# Superexchange as a rigorous lower bound: two C–O π bonds and two lone pairs of methylglyoxal with the three bonds at C4 each 16° out of plane

Methylglyoxal (C₃H₄O₂, SMILES CC(=O)C=O, with its heavy atoms numbered from the left), with the three bonds at C4 each 16° out of plane. Bond lengths in Å: C2–O3, C4–O5 1.20. We keep 8 electrons in 6 atom-centred combinations of RHF/6-31G* orbitals, and freeze the other 30. They are 1 = sp(O5), 2 = p(C4), 3 = p(O5), 4 = p(C2), 5 = p(O3), 6 = p′(O3). Only the Coulomb integrals (pp|qq) and the larger exchange integrals (pq|pq) are kept, and the mean field of the others is included in h.

H = Σ h_pq E_pq + ½ Σ (pq|rs) (E_pq E_rs − δ_qr E_ps), where E_pq = a†_p↑ a_q↑ + a†_p↓ a_q↓. It is defined by these rounded integrals, in units of 10 millihartree, with h_pq = h_qp and (pq|rs) = (qp|rs) = (rs|pq). Any others are zero.
h11 = −350, h22 = −238, h33 = −315, h44 = −241, h55 = −311, h66 = −311, h12 = −1, h13 = −1, h14 = 1, h16 = 1, h23 = −18, h24 = −10, h25 = 1, h26 = 3, h36 = −1, h45 = −18, h46 = −1
(11|11) = 89, (11|22) = 33, (11|33) = 74, (11|44) = 20, (11|55) = 15, (11|66) = 15, (22|22) = 65, (22|33) = 38, (22|44) = 30, (22|55) = 21, (22|66) = 22, (33|33) = 82, (33|44) = 22, (33|55) = 16, (33|66) = 16, (44|44) = 65, (44|55) = 38, (44|66) = 38, (55|55) = 81, (55|66) = 70, (66|66) = 75
(13|13) = 11, (56|56) = 4

Proved bounds are rounded outwards, and the gaps between them come from the printed numbers. Means, estimates and other approximate numbers below are rounded one at a time, so a list of them can miss its exact total in the last digit, and one that shows as zero may just be small. The bounds and gains that are used to compare choices come from unrounded coefficients, so a proof with rounded ones can differ from them. Choices that are combined are tuned again together, so their gains do not simply add.

The aim is to bound the lowest energy E of 8 electrons from below, starting from the limit of weak hopping. Write n_p = E_pp, T_pq = E_pq + E_qp and S_p for the spin in orbital p, with numbers in place of subscripts, as in T12.

## Charges, spins and hops

An exchange integral K = (pq|pq) contributes −2K S_p·S_q − ½ K n_p n_q, and also moves a pair between the occupations (n_p, n_q) = (2, 0) and (0, 2) with the amplitude K. Adding K to the energy of each of those two makes that pair hopping a square. Dropping these squares leaves
H ≥ D − T12 − T13 + T14 + T16 − 18 T23 − 10 T24 + T25 + 3 T26 − T36 − 18 T45 − T46 − 22 S1·S3 − 8 S5·S6,
where D depends only on the occupations. It is Σ h_pp n_p, plus (pp|pp) for each doubly occupied orbital, plus ((pp|qq) − ½ K) n_p n_q for each p < q, less K where they hold (2, 0) or (0, 2).

Writing the occupations of orbitals 1 to 6 in a row, D is lowest for 211112, where it is −1477. If the hops t T_pq between two singly occupied orbitals lead to occupations that are higher by Δ and Δ′, second-order perturbation theory lowers their singlet by J ≈ 2t²/Δ + 2t²/Δ′. That is Anderson's superexchange, which is an estimate and not a bound.

| hop | t | rise in D | estimated J |
| --- | --- | --- | --- |
| T12 | −1 | 87.5 (to 121112) | none |
| T13 | −1 | 38 (to 112112) | none |
| T14 | 1 | 104.5 (to 111212) | none |
| T16 | 1 | blocked | none |
| T23 | −18 | 47 (to 220112), 13 (to 202112) | 63.63 |
| T24 | −10 | 31 (to 221012), 39 (to 201212) | 11.58 |
| T25 | 1 | 71 (to 221102), 29 (to 201122) | 0.10 |
| T26 | 3 | 66 (to 221111) | none |
| T36 | −1 | 58 (to 212111) | none |
| T45 | −18 | 58 (to 211202), 8 (to 211022) | 92.17 |
| T46 | −1 | 54 (to 211211) | none |

## A trial state

H is small enough to diagonalize numerically, so we use the ground state to choose the total spin and up to six ways to pair the spins. Start from a spin state Φ with the occupations 211112, creating the electrons in the order of their orbitals. A bracket [pq] means that the spins of p and q are ↑↓ − ↓↑. Then mix in the hops, with amplitudes that are tuned between 0 and twice the estimate −t/Δ, and rounded:
Φ = [23][45]
X = −0.01 E41 + 0.23 E23 + 0.55 E32 + 0.19 E24 + 0.18 E42 − 0.07 E52 − 0.06 E26 + 0.03 E36 + 0.2 E45 + 0.64 E54 + 0.02 E46
ψ = (1 + X + X²/2) Φ
Summing exactly over its determinants gives, for the main couplings and hops,
⟨S2·S3⟩ ≈ −0.52, ⟨S2·S4⟩ ≈ −0.01, ⟨S4·S5⟩ ≈ −0.49
⟨T23⟩ ≈ 1.63, ⟨T24⟩ ≈ 0.25, ⟨T45⟩ ≈ 1.62
The hops contribute −61.559 to its energy and the rest of H −1466.069, both rounded up, so E ≤ −1527.62.

## Completing the square on each hop

When orbitals p and q hold two electrons, T_pq connects only their singlet |s⟩ to |20⟩ and |02⟩, each with the amplitude √2. For any α, α′ > 0 take the vectors x = α|20⟩ + √2 t|s⟩ and y = α′|02⟩ + √2 t|s⟩. The nonnegative operator xx†/α + yy†/α′ is then that part of t T_pq, plus α|20⟩⟨20| + α′|02⟩⟨02| + J|s⟩⟨s|. When they hold one or three electrons, T_pq has the eigenvalues ±1, so t T_pq + |t| ≥ 0. Altogether,
t T_pq ≥ −F(n_p, n_q) − J |s⟩⟨s|, with J = 2t²/α + 2t²/α′,
where F(2, 0) = α, F(0, 2) = α′, F = |t| when n_p + n_q is odd, and F = 0 otherwise. On singly occupied orbitals |s⟩⟨s| = ¼ − S_p·S_q.

A larger α gives a smaller J, but it is taken from the energy of the ionic occupations, which mustn't sink below the rest. So α can be about Δ, less |t| for each other hop that the transfer leaves with an odd number of electrons, plus the spin energy that the transfer destroys. Occupations with two transfers limit the sum of two α, and at a fixed sum, Σ t²/α is least with each α in proportion to |t|. These values were tuned numerically, and each J is rounded up. To allow for rounding, the tuning for a proof keeps 1.5 millihartree to spare on all the occupations but those of Φ.

| hop | Σ of the sizes of the other hops at its ends | α | α′ | J |
| --- | --- | --- | --- | --- |
| T12 | 35 | 0.18 | 23 | 11.2 |
| T13 | 22 | 0.05 | 3.4 | 40.59 |
| T14 | 32 | 0.18 | 23 | 11.2 |
| T16 | 8 | 10 | 24 | 0.29 |
| T23 | 17 | 63 | 35 | 28.8 |
| T24 | 43 | 19 | 22 | 19.62 |
| T25 | 50 | 26 | 5.4 | 0.45 |
| T26 | 33 | 62 | 2.1 | 8.87 |
| T36 | 24 | 23 | 1.3 | 1.63 |
| T45 | 13 | 73 | 31 | 29.78 |
| T46 | 34 | 38 | 0.73 | 2.8 |

A hop that has an odd number of electrons in 211112 itself would lose a whole |t| there. But its two values of F need only have a product of at least t², so move most of the cost to the other side:
T12: F(1, 2) = 42 and F(2, 1) = 0.03
T13: F(1, 2) = 9.8 and F(2, 1) = 0.11
T14: F(1, 2) = 29 and F(2, 1) = 0.04
T26: F(2, 1) = 19 and F(1, 2) = 0.48
T36: F(2, 1) = 8.3 and F(1, 2) = 0.13
T46: F(2, 1) = 29 and F(1, 2) = 0.04

Now H is at least D − Σ F plus spin terms. These are −J/4 for each hop whose orbitals are both singly occupied, and the Heisenberg model
11.2 S1·S2 + 18.59 S1·S3 + 11.2 S1·S4 + 0.29 S1·S6 + 28.8 S2·S3 + 19.62 S2·S4 + 0.45 S2·S5 + 8.87 S2·S6 + 1.63 S3·S6 + 29.78 S4·S5 + 2.8 S4·S6 − 8 S5·S6

## Bounding the spins

In 211112 only orbitals 2, 3, 4 and 5 have spins, so concentrate on the couplings among those, and bound each of the others by itself. Each S_p·S_q lies between −¾ and ¼, which gives about −58.99. But a spin can't satisfy all its couplings at once, so split the model into clusters and bound each whole. Three spins with the couplings a, b and c have their lowest doublet at −(a + b + c)/4 − ½ √(a² + b² + c² − ab − bc − ca), because adding (a + b + c)/4 leaves an operator whose square is constant on doublets. The formula for three spins also gives the lowest singlet of four spins, with a, b, c = J12 + J34, J13 + J24, J14 + J23 in terms of their couplings. Every level of four spins that isn't a singlet appears among the four states with one spin down.

- 28.8 S2·S3 + 19.62 S2·S4 + 0.45 S2·S5 + 29.78 S4·S5 has a, b, c = 58.58, 19.62, 0.45, so the lowest singlet is near −45.32, the lowest state with one spin down near −22.45 and the state with all spins up near 19.66. It is at least −45.32.

With −J/4 for each hop between lone spins, summed and rounded down, the spin terms in 211112 are at least −45.32 − 19.67 = −64.99.

## Checking the occupations

An empty or doubly occupied orbital has no spin, so it drops out of its clusters, and what is left of each is bounded in the same way, rounding down. What remains is a classical problem: to find the lowest total among the 90 ways to occupy the orbitals. The closest contenders are these.

| occupations | D − D(211112) | Σ F | spin terms, at least | total |
| --- | --- | --- | --- | --- |
| 211112 | 0 | 0.83 | −64.99 | −65.82 |
| 211121 | 5 | 20.18 | −50.27 | −65.45 |
| 211022 | 8 | 43.66 | −28.8 | −64.46 |
| 202112 | 13 | 48.36 | −29.79 | −65.15 |
| 202121 | 19 | 80.92 | −2.8 | −64.72 |
| 112121 | 43 | 55.1 | −54 | −66.1 |
| 220121 | 51 | 112.09 | −2.8 | −63.89 |
| 202202 | 68 | 132.28 | 0 | −64.28 |
| 121202 | 149.5 | 189.13 | −24.1 | −63.73 |
| 121220 | 151.5 | 191 | −24.1 | −63.6 |

The other 80 have totals of at least −63.26. Hence E ≥ −1477 − 66.1 = −1543.1.

The lower bound is at most 15.48 below the upper bound. Evaluating each nonnegative part in ψ shows where that slack lies.

| part | slack |
| --- | --- |
| the squares for T23 | 2.20 |
| the squares for T24 | 4.44 |
| the squares for T45 | 1.96 |
| the squares for the weaker hops | 2.16 |
| the squares for pair hopping | 0.60 |
| the bounds on the spin terms | 0.56 |
| occupations whose total isn't the lowest | 3.55 |
| rounding of the total and of the rows above | 0.01 |

## Letting α depend on the other orbitals

A transfer can cost much less once other electrons have moved, and a single α has to respect the cheapest case. The least rise in D for each of the main hops between lone spins, first from 211112 and then from any occupations with one electron at each of its ends, is: T23, 13 and −82; T24, 31 and −2; T25, 29 and −81; T45, 8 and −71.

The other orbitals' occupations commute with T_pq, so its squares may depend on them. When they differ from those in 211112, use other values β and β′ in place of α and α′. The singlet then costs 2t²/β + 2t²/β′, and any excess over J, rounded up, becomes F(1, 1).

With everything optimized again and nothing rounded, the bound would be about −1541.92 without any β. From there, using β for one hop would gain (computed, not proved): T23, 0.63; T24, 0.23; T25, 0.02; T45, 0.57. Doing it for all of these would gain 1.53. That is too little of the gap of 15.48 to be worth a second proof.

## Result

So −1543.10 ≤ E ≤ −1527.62 is proved for this Hamiltonian. The window is 15.48 wide (about 155 millihartree). Diagonalizing in floating point gives E ≈ −1530.02, which isn't part of the proof.

# The same method for two C–O π bonds and two lone pairs of methylglyoxal with the three bonds at C4 each 32° out of plane

Methylglyoxal (C₃H₄O₂, SMILES CC(=O)C=O, with its heavy atoms numbered from the left), with the three bonds at C4 each 32° out of plane. Bond lengths in Å: C2–O3, C4–O5 1.20. We keep 8 electrons in 6 atom-centred combinations of RHF/6-31G* orbitals, and freeze the other 30. They are 1 = sp(O5), 2 = p(C4), 3 = p(O5), 4 = p(C2), 5 = p(O3), 6 = p′(O3). Only the Coulomb integrals (pp|qq) and the larger exchange integrals (pq|pq) are kept, and the mean field of the others is included in h.

H = Σ h_pq E_pq + ½ Σ (pq|rs) (E_pq E_rs − δ_qr E_ps), where E_pq = a†_p↑ a_q↑ + a†_p↓ a_q↓. It is defined by these rounded integrals, in units of 10 millihartree, with h_pq = h_qp and (pq|rs) = (qp|rs) = (rs|pq). Any others are zero.
h11 = −355, h22 = −240, h33 = −319, h44 = −252, h55 = −317, h66 = −316, h13 = −1, h23 = −19, h24 = −9, h25 = 1, h26 = 5, h34 = −5, h35 = 1, h36 = −2, h45 = −18
(11|11) = 89, (11|22) = 32, (11|33) = 74, (11|44) = 24, (11|55) = 16, (11|66) = 17, (22|22) = 67, (22|33) = 38, (22|44) = 29, (22|55) = 21, (22|66) = 22, (33|33) = 80, (33|44) = 26, (33|55) = 18, (33|66) = 18, (44|44) = 65, (44|55) = 38, (44|66) = 38, (55|55) = 81, (55|66) = 69, (66|66) = 74
(13|13) = 11, (56|56) = 4

The aim is to bound the lowest energy E of 8 electrons from below, starting from the limit of weak hopping.

## Charges, spins and hops

An exchange integral K = (pq|pq) contributes −2K S_p·S_q − ½ K n_p n_q, and also moves a pair between the occupations (n_p, n_q) = (2, 0) and (0, 2) with the amplitude K. Adding K to the energy of each of those two makes that pair hopping a square. Dropping these squares leaves
H ≥ D − T13 − 19 T23 − 9 T24 + T25 + 5 T26 − 5 T34 + T35 − 2 T36 − 18 T45 − 22 S1·S3 − 8 S5·S6,
where D depends only on the occupations. It is Σ h_pp n_p, plus (pp|pp) for each doubly occupied orbital, plus ((pp|qq) − ½ K) n_p n_q for each p < q, less K where they hold (2, 0) or (0, 2).

Writing the occupations of orbitals 1 to 6 in a row, D is lowest for 211112, where it is −1498.

| hop | t | rise in D | estimated J |
| --- | --- | --- | --- |
| T13 | −1 | 39 (to 112112) | none |
| T23 | −19 | 38 (to 220112), 22 (to 202112) | 51.82 |
| T24 | −9 | 29 (to 221012), 45 (to 201212) | 9.19 |
| T25 | 1 | 72 (to 221102), 30 (to 201122) | 0.09 |
| T26 | 5 | 64 (to 221111) | none |
| T34 | −5 | 25 (to 212012), 57 (to 210212) | 2.88 |
| T35 | 1 | 68 (to 212102), 42 (to 210122) | 0.08 |
| T36 | −2 | 61 (to 212111) | none |
| T45 | −18 | 62 (to 211202), 4 (to 211022) | 172.45 |

## A trial state

H is small enough to diagonalize numerically, so we use the ground state to choose the total spin and up to six ways to pair the spins. Start from a spin state Φ with the occupations 211112, creating the electrons in the order of their orbitals. A bracket [pq] means that the spins of p and q are ↑↓ − ↓↑. Then mix in the hops, with amplitudes that are tuned between 0 and twice the estimate −t/Δ, and rounded:
Φ = [23][45]
X = 0.02 E31 + 0.28 E23 + 0.46 E32 + 0.09 E24 + 0.22 E42 − 0.07 E52 − 0.1 E26 + 0.13 E43 − 0.05 E53 + 0.07 E36 + 0.17 E45 + 0.78 E54
ψ = (1 + X + X²/2) Φ
Summing exactly over its determinants gives, for the main couplings and hops,
⟨S2·S3⟩ ≈ −0.52, ⟨S4·S5⟩ ≈ −0.43
⟨T23⟩ ≈ 1.65, ⟨T24⟩ ≈ 0.32, ⟨T26⟩ ≈ −0.21, ⟨T34⟩ ≈ 0.27, ⟨T45⟩ ≈ 1.60
The hops contribute −66.08 to its energy and the rest of H −1485.74, both rounded up, so E ≤ −1551.82.

## Completing the square on each hop

These values were tuned numerically, and each J is rounded up.

| hop | Σ of the sizes of the other hops at its ends | α | α′ | J |
| --- | --- | --- | --- | --- |
| T13 | 27 | 0.02 | 1.6 | 101.25 |
| T23 | 24 | 57 | 40 | 30.72 |
| T24 | 48 | 25 | 24 | 13.23 |
| T25 | 52 | 3.8 | 4.6 | 0.97 |
| T26 | 31 | 84 | 3.6 | 14.49 |
| T34 | 50 | 14 | 22 | 5.85 |
| T35 | 46 | 2.1 | 1.1 | 2.78 |
| T36 | 31 | 39 | 2.4 | 3.54 |
| T45 | 16 | 84 | 26 | 32.64 |

A hop that has an odd number of electrons in 211112 itself would lose a whole |t| there. But its two values of F need only have a product of at least t², so move most of the cost to the other side:
T13: F(1, 2) = 28 and F(2, 1) = 0.04
T26: F(2, 1) = 17 and F(1, 2) = 1.48
T36: F(2, 1) = 14 and F(1, 2) = 0.29

Now H is at least D − Σ F plus spin terms. These are −J/4 for each hop whose orbitals are both singly occupied, and the Heisenberg model
79.25 S1·S3 + 30.72 S2·S3 + 13.23 S2·S4 + 0.97 S2·S5 + 14.49 S2·S6 + 5.85 S3·S4 + 2.78 S3·S5 + 3.54 S3·S6 + 32.64 S4·S5 − 8 S5·S6

## Bounding the spins

In 211112 only orbitals 2, 3, 4 and 5 have spins, so concentrate on the couplings among those, and bound each of the others by itself. Each S_p·S_q lies between −¾ and ¼, which gives about −64.64. But a spin can't satisfy all its couplings at once, so split the model into clusters and bound each whole.

- 30.72 S2·S3 + 13.23 S2·S4 + 0.97 S2·S5 + 5.85 S3·S4 + 2.78 S3·S5 + 32.64 S4·S5 has a, b, c = 63.36, 16.01, 6.82, so the lowest singlet is near −47.82, the lowest state with one spin down near −19.40 and the state with all spins up near 21.55. It is at least −47.83.

With −J/4 for each hop between lone spins, summed and rounded down, the spin terms in 211112 are at least −47.83 − 21.55 = −69.38.

## Checking the occupations

What remains is a classical problem: to find the lowest total among the 90 ways to occupy the orbitals. The closest contenders are these.

| occupations | D − D(211112) | Σ F | spin terms, at least | total |
| --- | --- | --- | --- | --- |
| 211112 | 0 | 1.81 | −69.38 | −71.19 |
| 211121 | 3 | 20.04 | −54.01 | −71.05 |
| 121121 | 85.5 | 64 | −94.15 | −72.65 |
| 121022 | 86.5 | 76.29 | −84.76 | −74.55 |

The other 86 have totals of at least −70.53. Hence E ≥ −1498 − 74.55 = −1572.55.

The lower bound is at most 20.73 below the upper bound.

| part | slack |
| --- | --- |
| the squares for T23 | 2.42 |
| the squares for T24 | 3.60 |
| the squares for T26 | 0.91 |
| the squares for T34 | 2.83 |
| the squares for T45 | 1.74 |
| the squares for the weaker hops | 1.64 |
| the squares for pair hopping | 0.95 |
| the bounds on the spin terms | 0.13 |
| occupations whose total isn't the lowest | 6.50 |
| rounding of the total and of the rows above | 0.01 |

## Letting α depend on the other orbitals

The least rise in D for each of the main hops between lone spins, first from 211112 and then from any occupations with one electron at each of its ends, is: T23, 22 and −68; T24, 29 and 0; T25, 30 and −75; T34, 25 and −86; T35, 42 and −65; T45, 4 and −74.

The other orbitals' occupations commute with T_pq, so its squares may depend on them. When they differ from those in 211112, use other values β and β′ in place of α and α′.

With everything optimized again and nothing rounded, the bound would be about −1568.42 without any β. From there, using β for one hop would gain (computed, not proved): T23, 0.12; T24, 0.00; T25, 0.03; T34, 0.00; T35, 0.17; T45, 0.14. Doing it for all of these would gain 0.33. That is too little of the gap of 20.73 to be worth a second proof.

## Result

So −1572.55 ≤ E ≤ −1551.82 is proved for this Hamiltonian. The window is 20.73 wide (about 207 millihartree). Diagonalizing in floating point gives E ≈ −1554.23, which isn't part of the proof.

# The same method for two C–O π bonds and two lone pairs of methylglyoxal with the three bonds at C4 each 40° out of plane

Methylglyoxal (C₃H₄O₂, SMILES CC(=O)C=O, with its heavy atoms numbered from the left), with the three bonds at C4 each 40° out of plane. Bond lengths in Å: C2–O3, C4–O5 1.20. We keep 8 electrons in 6 atom-centred combinations of RHF/6-31G* orbitals, and freeze the other 30. They are 1 = sp(O5), 2 = p(C4), 3 = p(O5), 4 = p(C2), 5 = p(O3), 6 = p′(O3). Only the Coulomb integrals (pp|qq) and the larger exchange integrals (pq|pq) are kept, and the mean field of the others is included in h.

H = Σ h_pq E_pq + ½ Σ (pq|rs) (E_pq E_rs − δ_qr E_ps), where E_pq = a†_p↑ a_q↑ + a†_p↓ a_q↓. It is defined by these rounded integrals, in units of 10 millihartree, with h_pq = h_qp and (pq|rs) = (qp|rs) = (rs|pq). Any others are zero.
h11 = −363, h22 = −243, h33 = −325, h44 = −265, h55 = −322, h66 = −321, h12 = 2, h14 = −2, h15 = 1, h23 = −21, h24 = −8, h25 = 1, h26 = 6, h34 = −9, h35 = 1, h36 = −1, h45 = −18, h46 = 1
(11|11) = 89, (11|22) = 33, (11|33) = 72, (11|44) = 27, (11|55) = 18, (11|66) = 18, (22|22) = 67, (22|33) = 38, (22|44) = 30, (22|55) = 21, (22|66) = 22, (33|33) = 77, (33|44) = 31, (33|55) = 20, (33|66) = 20, (44|44) = 66, (44|55) = 38, (44|66) = 38, (55|55) = 80, (55|66) = 69, (66|66) = 73
(13|13) = 10, (56|56) = 4

The aim is to bound the lowest energy E of 8 electrons from below, starting from the limit of weak hopping.

## Charges, spins and hops

An exchange integral K = (pq|pq) contributes −2K S_p·S_q − ½ K n_p n_q, and also moves a pair between the occupations (n_p, n_q) = (2, 0) and (0, 2) with the amplitude K. Adding K to the energy of each of those two makes that pair hopping a square. Dropping these squares leaves
H ≥ D + 2 T12 − 2 T14 + T15 − 21 T23 − 8 T24 + T25 + 6 T26 − 9 T34 + T35 − T36 − 18 T45 + T46 − 20 S1·S3 − 8 S5·S6,
where D depends only on the occupations. It is Σ h_pp n_p, plus (pp|pp) for each doubly occupied orbital, plus ((pp|qq) − ½ K) n_p n_q for each p < q, less K where they hold (2, 0) or (0, 2).

Writing the occupations of orbitals 1 to 6 in a row, D is lowest for 211112, where it is −1527.

| hop | t | rise in D | estimated J |
| --- | --- | --- | --- |
| T12 | 2 | 83 (to 121112) | none |
| T14 | −2 | 96 (to 111212) | none |
| T15 | 1 | 82 (to 111122) | none |
| T23 | −21 | 37 (to 220112), 21 (to 202112) | 65.84 |
| T24 | −8 | 29 (to 221012), 44 (to 201212) | 7.32 |
| T25 | 1 | 71 (to 221102), 30 (to 201122) | 0.09 |
| T26 | 6 | 66 (to 221111) | none |
| T34 | −9 | 20 (to 212012), 51 (to 210212) | 11.28 |
| T35 | 1 | 64 (to 212102), 39 (to 210122) | 0.08 |
| T36 | −1 | 60 (to 212111) | none |
| T45 | −18 | 61 (to 211202), 5 (to 211022) | 140.22 |
| T46 | 1 | 57 (to 211211) | none |

## A trial state

H is small enough to diagonalize numerically, so we use the ground state to choose the total spin and up to six ways to pair the spins. Start from a spin state Φ with the occupations 211112, creating the electrons in the order of their orbitals. A bracket [pq] means that the spins of p and q are ↑↓ − ↓↑. Then mix in the hops, with amplitudes that are tuned between 0 and twice the estimate −t/Δ, and rounded:
Φ = [23][45]
X = −0.02 E21 + 0.02 E41 − 0.02 E51 + 0.29 E23 + 0.5 E32 + 0.27 E42 − 0.07 E52 − 0.11 E26 + 0.18 E43 − 0.05 E53 + 0.03 E36 + 0.16 E45 + 0.78 E54 − 0.01 E46
ψ = (1 + X + X²/2) Φ
Summing exactly over its determinants gives, for the main couplings and hops,
⟨S2·S3⟩ ≈ −0.50, ⟨S4·S5⟩ ≈ −0.42
⟨T23⟩ ≈ 1.67, ⟨T24⟩ ≈ 0.33, ⟨T26⟩ ≈ −0.18, ⟨T34⟩ ≈ 0.37, ⟨T45⟩ ≈ 1.58
The hops contribute −71.38 to its energy and the rest of H −1513.99, both rounded up, so E ≤ −1585.37.

## Completing the square on each hop

These values were tuned numerically, and each J is rounded up.

| hop | Σ of the sizes of the other hops at its ends | α | α′ | J |
| --- | --- | --- | --- | --- |
| T12 | 39 | 0.49 | 59 | 16.47 |
| T14 | 39 | 0.41 | 60 | 19.65 |
| T15 | 24 | 0.14 | 6.3 | 14.61 |
| T23 | 28 | 61 | 41 | 35.98 |
| T24 | 60 | 33 | 31 | 8.01 |
| T25 | 57 | 2.1 | 5.7 | 1.31 |
| T26 | 34 | 70 | 4.3 | 17.78 |
| T34 | 52 | 24 | 27 | 12.75 |
| T35 | 51 | 2.7 | 0.7 | 3.6 |
| T36 | 38 | 24 | 1.2 | 1.75 |
| T45 | 23 | 82 | 25 | 33.83 |
| T46 | 44 | 15 | 0.75 | 2.8 |

A hop that has an odd number of electrons in 211112 itself would lose a whole |t| there. But its two values of F need only have a product of at least t², so move most of the cost to the other side:
T12: F(1, 2) = 38 and F(2, 1) = 0.11
T14: F(1, 2) = 48 and F(2, 1) = 0.09
T15: F(1, 2) = 6.1 and F(2, 1) = 0.17
T26: F(2, 1) = 18 and F(1, 2) = 2
T36: F(2, 1) = 5.1 and F(1, 2) = 0.2
T46: F(2, 1) = 22 and F(1, 2) = 0.05

Now H is at least D − Σ F plus spin terms. These are −J/4 for each hop whose orbitals are both singly occupied, and the Heisenberg model
16.47 S1·S2 − 20 S1·S3 + 19.65 S1·S4 + 14.61 S1·S5 + 35.98 S2·S3 + 8.01 S2·S4 + 1.31 S2·S5 + 17.78 S2·S6 + 12.75 S3·S4 + 3.6 S3·S5 + 1.75 S3·S6 + 33.83 S4·S5 + 2.8 S4·S6 − 8 S5·S6

## Bounding the spins

In 211112 only orbitals 2, 3, 4 and 5 have spins, so concentrate on the couplings among those, and bound each of the others by itself. Each S_p·S_q lies between −¾ and ¼, which gives about −71.61. But a spin can't satisfy all its couplings at once, so split the model into clusters and bound each whole.

- 35.98 S2·S3 + 8.01 S2·S4 + 1.31 S2·S5 + 12.75 S3·S4 + 3.6 S3·S5 + 33.83 S4·S5 has a, b, c = 69.81, 11.61, 14.06, so the lowest singlet is near −52.38, the lowest state with one spin down near −19.33 and the state with all spins up near 23.87. It is at least −52.38.

With −J/4 for each hop between lone spins, summed and rounded down, the spin terms in 211112 are at least −52.38 − 23.87 = −76.25.

## Checking the occupations

What remains is a classical problem: to find the lowest total among the 90 ways to occupy the orbitals. The closest contenders are these.

| occupations | D − D(211112) | Σ F | spin terms, at least | total |
| --- | --- | --- | --- | --- |
| 211112 | 0 | 2.62 | −76.25 | −78.87 |
| 211121 | 5 | 20.2 | −63.68 | −78.88 |
| 211022 | 5 | 47.47 | −35.99 | −78.46 |
| 212021 | 25 | 85.62 | −17.79 | −78.41 |
| 220112 | 37 | 81.51 | −33.84 | −78.35 |
| 112112 | 41 | 33.05 | −87.19 | −79.24 |
| 220022 | 44 | 122.06 | 0 | −78.06 |
| 112121 | 46 | 60.2 | −64.73 | −78.93 |
| 211202 | 61 | 103.45 | −35.99 | −78.44 |
| 112202 | 104 | 165.7 | −16.48 | −78.18 |

The other 80 have totals of at least −77.94. Hence E ≥ −1527 − 79.24 = −1606.24.

The lower bound is at most 20.87 below the upper bound.

| part | slack |
| --- | --- |
| the squares for T23 | 2.72 |
| the squares for T24 | 3.37 |
| the squares for T26 | 1.46 |
| the squares for T34 | 4.64 |
| the squares for T45 | 2.08 |
| the squares for the weaker hops | 2.51 |
| the squares for pair hopping | 0.93 |
| the bounds on the spin terms | 0.06 |
| occupations whose total isn't the lowest | 3.09 |
| rounding of the total and of the rows above | 0.01 |

## Letting α depend on the other orbitals

The least rise in D for each of the main hops between lone spins, first from 211112 and then from any occupations with one electron at each of its ends, is: T23, 21 and −57; T24, 29 and 5; T25, 30 and −74; T34, 20 and −80; T35, 39 and −69; T45, 5 and −77.

The other orbitals' occupations commute with T_pq, so its squares may depend on them. When they differ from those in 211112, use other values β and β′ in place of α and α′.

With everything optimized again and nothing rounded, the bound would be about −1605.26 without any β. From there, using β for one hop would gain (computed, not proved): T23, 0.28; T24, 0.00; T25, 0.03; T34, 0.00; T35, 0.07; T45, 0.05. Doing it for all of these would gain 0.36. That is too little of the gap of 20.87 to be worth a second proof.

## Result

So −1606.24 ≤ E ≤ −1585.37 is proved for this Hamiltonian. The window is 20.87 wide (about 209 millihartree). Diagonalizing in floating point gives E ≈ −1588.27, which isn't part of the proof.